The head of the 1 ← 0 band of ⁴⁴Ca¹²⁷I

For the ²Σ⁺ state of ⁴⁴Ca¹²⁷I, with electron spin ignored, let ρ = r/(2.892 Å) > 0 be the scaled bond length and z = 1 − 1/ρ. At rotational quantum number J, in cm⁻¹,

H_J = 0.06174(−d²/dρ² + J(J + 1)/ρ²) + V, V = 196900z² − 254000z³ − 277000z⁴ + 861000z⁵ + 20000000z⁶.

The constant B = 0.06174 belongs to the reduced mass 32.647 u. V was fitted to CCSD(T)/def2-TZVPP energies from 2.59 to 3.21 Å (rms error 0.9 cm⁻¹ about its unrounded minimum) and made to keep a single well outside that range; the rounded numbers define H_J.

Its eigenvalues are E(v, J), v = 0, 1, …. The R branch has lines R(J) = E(1, J + 1) − E(0, J). Find a J at which they stop rising and turn back, and prove it. All claims are about this model, not about experiment.

Bounds, including derived ones, are rounded outwards (lower ones down, upper ones up). Widths come from the rounded bounds, not all of which are printed.

An uncertified grid solution has rotational constants B₀ = 0.0616213 and B₁ = 0.0613839. With m = J + 1 the lines are then near 219.06 + 0.1230052m − 0.0002374m², highest at J ≈ 258.1. The centrifugal term −4Dm³, with D = 0.06174²/196900 = 1.94×10⁻⁸, moves this to 231.6, and the grid's own lines peak at J = 226. A proof needs opposite signs for

R(226) − R(225) = E(1, 227) − E(1, 226) − E(0, 226) + E(0, 225),
R(227) − R(226) = E(1, 228) − E(1, 227) − E(0, 227) + E(0, 226).

Upper bounds alone decide neither. Sharp lower bounds up to v = 1 need a rough one on v = 2. Sturm's theorem gives V ≥ 161800(z + 0.0018)² − 4 on z < 1. This Kratzer potential has the exact levels 161800·1.0018²·(1 − g/n²) − 4, with g = 161800/0.06174 = 2620667.31 and n = v + ½ + √(g + (J + ½)²). Hence E(2, 225) ≥ 3573 (n = 1636.977765), E(2, 226) ≥ 3599.8 (n = 1637.116030), E(2, 227) ≥ 3626.7 (n = 1637.254894) and E(2, 228) ≥ 3653.8 (n = 1637.394359).

At J = 227, the 2 functions ρ^(1732.6 + k) exp(−1700ρ), k = 0, 1, have Ritz values θ = 3247.093, 3453.717, rounded up. The residuals (H − θᵢ)φᵢ of the Ritz vectors have the Gram matrix

G ≈ [9.073, −3.755; −3.755, 34.50].

The distances to 3626.7 are d = 379.6, 173.0. Lehmann's lower bounds are the eigenvalues of the matrix form of Temple's formula,

θᵢδᵢⱼ − Gᵢⱼ/√(dᵢdⱼ) ≈ [3247.069, 0.015; 0.015, 3453.517],

namely E(0, 227) ≥ 3247.068 and E(1, 227) ≥ 3453.517.

The table's first two rows take their upper bounds from ρ^1732.6 to ρ^1733.6, times exp(−1700ρ), and each later row adds one power at either end. Widths of enclosures are relative to 2B = 0.12348, the spacing of lines near the band's origin. Bounds that are not printed are kept to 7 decimals. Lehmann's times leave out optimizing the Kratzer potential and the exponents.

lower bounds | width of E(0, 227) | width of E(1, 227) | R(226) − R(225) | R(227) − R(226) | time
Kratzer | 7200% | 17100% | [−30, 30] | [−30, 30] | 200 ms
Lehmann, 2 functions | 20% | 162% | [−0.24, 0.23] | [−0.23, 0.24] | 20 ms
Lehmann, 4 functions | 0.12% | 156% | [−0.20, 0.20] | [−0.20, 0.20] | 20 ms
Lehmann, 6 functions | 0.0066% | 0.16% | [0.00010, 0.00053] | [−0.00050, −0.00009] | 30 ms
Lehmann, 8 functions | 0.00016% | 0.0011% | [0.0003076, 0.0003102] | [−0.0003052, −0.0003020] | 30 ms
Lehmann, 10 functions | 8.1×10⁻⁵% | 8.1×10⁻⁵% | [0.0003088, 0.0003092] | [−0.0003037, −0.0003033] | 40 ms

Both signs are first decided with 6 functions. The last row gives

J | E(0, J) | E(1, J + 1) | R(J)
225 | [3193.0678369, 3193.0678370] | [3426.7116600, 3426.7116601] | [233.6438230, 233.6438232]
226 | [3220.0175731, 3220.0175732] | [3453.6617052, 3453.6617053] | [233.6441320, 233.6441322]
227 | [3247.0784400, 3247.0784401] | [3480.7222686, 3480.7222687] | [233.6438285, 233.6438287]

So the R branch of ⁴⁴Ca¹²⁷I turns back at J = 226, about 14.6 cm⁻¹ above the band's origin. The rigid estimate 258.1 is 32 lines too late, and the corrected one, 231.6, is 6 lines too late.

Gaps and ratios use the printed bounds unless stated. Intermediate decimals and uncertified values are each rounded from full precision, but the formula for the lines and both estimates of J use the printed constants.